The ground-state spin of Mn₅Fe₂ as a vertex-sharing double cubane

Sites 1, 4 are Fe³⁺ (s = 5/2); sites 2, 3, 5, 6, 7 are Mn²⁺ (s = 5/2). H = Σ J Sᵢ·Sⱼ over 12 bonds (model values, cm⁻¹):
J = 20 on 1–2, 1–3, 1–4, 2–4, 3–4, 4–5, 4–6, 4–7
J = 3 on 2–3, 5–6, 5–7, 6–7
Without diagonalizing, which total spin from 1/2 to 35/2 has the least energy E(S)? M is the total Sᶻ.

Bounds are rounded outwards (lower ones down, upper ones up). Differences and the percentage come from the printed bounds.

Lieb–Mattis fails on the loop 1–2–3–1, with its 3 antiferromagnetic bonds. A best collinear state turns 2, 3, 5, 6, 7 down and frustrates 1–4, 2–3, 5–6, 5–7, 6–7, for an energy −1075 + 2×200 = −675 and |M| = 15/2.

S(A) sums the spins on the sites A, and a ⊗ b → c gives the sizes of two spins and of their sum. In a coupled state Sᵢ acts as gᵢS(A) (projection theorem), with g = 1 at first. Joining A to B adds the energy K times the product S(A)·S(B), where K = Σ J gᵢgⱼ over the bonds between them:
  Align S(2,3) to 5: g = 1/2, inner bonds 3×6.25 = 18.75.
  Align S(5,6,7) to 15/2: g = 1/3, inner bonds 3×3×6.25 = 56.25.
  S₁ with S(2,3), 5/2 ⊗ 5 → 5/2: product (8.75 − 8.75 − 30)/2 = −15, K = 2×20×(1/2) = 20, energy −300; g scales by (8.75 − 15)/8.75 = −5/7 and 12/7.
  S(1,2,3) with S(5,6,7), 5/2 ⊗ 15/2 → 10: product (110 − 8.75 − 63.75)/2 = 18.75, K = 0, energy 0; g scales by (8.75 + 18.75)/110 = 1/4 and 3/4.
  S(1,2,3,5,6,7) with S₄, 10 ⊗ 5/2 → 15/2: product (63.75 − 110 − 8.75)/2 = −27.5, K = 20×(−5/28) + 2×20×(3/14) + 3×20×(1/4) = 20, energy −550.
So min E ≤ 18.75 + 56.25 − 300 − 550 = −775, with S = 15/2. DMRG finds nothing lower, which leaves E(15/2) ≤ −775. Any sector with a lower bound above that is out.

Split H − 40M into solvable pieces, whose minima add up to a lower bound. M′ is a piece's own M:
  −17 S₂·S₃ is least at 5/2 ⊗ 5/2 → 5: 17×(−6.25) = −106.25
  20 S₄·S(5,6,7) is least at 5/2 ⊗ 15/2 → 5: 20×(−21.25) = −425
  1.5 S(5,6,7)² − 40M′ is least at spin 15/2: 1.5×63.75 − 40×(15/2) = −204.375
  10 S(1,2,3,4)² − 40M′ is least at spin 1: 10×2 − 40×1 = −20
Bonds in several pieces get their full J: 20 − 17 = 3 on 2–3. The pieces' fields total 40 on every site. Subtract the squares' s(s+1) terms, 389.375. The sum is −106.25 − 425 − 204.375 − 20 − 389.375 = −1145, so at M = S, E(S) ≥ −1145 + 40S. That reaches −775 at S ≈ 9.25, and excludes S ≥ 19/2.

A moment bound minimizes ⟨H⟩ requiring only ⟨O†O⟩ ≥ 0 for spin polynomials O of a given degree (at degree 3, scalars and vectors on connected sites), and that S² acts as S(S+1) in the moments used. Optimality adds two facts about a sector's lowest state: ⟨[H, Sᵢ·Sⱼ×Sₖ]⟩ = 0, and ⟨[O, [H, O]]⟩ ≥ 0 for O = Σ c Sᵢ·Sⱼ. Certified bounds on E(S) (costs are for S = 15/2), with a dash where one wasn't run:
S | multiplets | degree 1 (8 moments, <0.1 s) ≥ | degree 2 (61, <0.1 s) ≥ | + optimality (61, <0.1 s) ≥ | + degree 3 (231, 0.5 s) ≥ | trial ≤
1/2 | 1050 | −588.24 | – | – | – | –
3/2 | 1974 | −647.07 | – | – | – | –
5/2 | 2666 | −700.01 | – | – | – | –
7/2 | 3060 | −749.29 | – | – | – | –
9/2 | 3150 | −795.33 | −683.51 | – | – | –
11/2 | 2975 | −838.24 | −717.01 | – | – | –
13/2 | 2604 | −878.07 | −747.51 | −747.51 | −747.51 | −747.49
15/2 | 2121 | −914.87 | −775.01 | −775.01 | −775.01 | −775.00
17/2 | 1610 | −944.88 | −755.01 | −755.01 | −755.01 | −754.99
19/2 | 1140 | −932.61 | −715.01 | – | – | –
The spins not listed are already excluded.

Degree 1 removes S = 1/2 to 7/2; degree 2 removes S = 9/2, 11/2, 13/2 and 17/2. E(15/2) is enclosed to 0.01 cm⁻¹ (0.0013% of 775). So the ground state has S = 15/2, as the collinear state suggests. The lowest level of another spin lies between −755.01 + 775 = 19.99 and −754.99 + 775.01 = 20.02 cm⁻¹ higher.

Uncertified mean ⟨Sᶻᵢ⟩ at M = S = 15/2 in the last relaxation (trial state in brackets): −1.73 (−1.73) on {1}, 2.08 (2.08) on {2,3}, −2.21 (−2.21) on {4}, 2.43 (2.43) on {5,6,7}. Over all sites they add up to M, apart from rounding.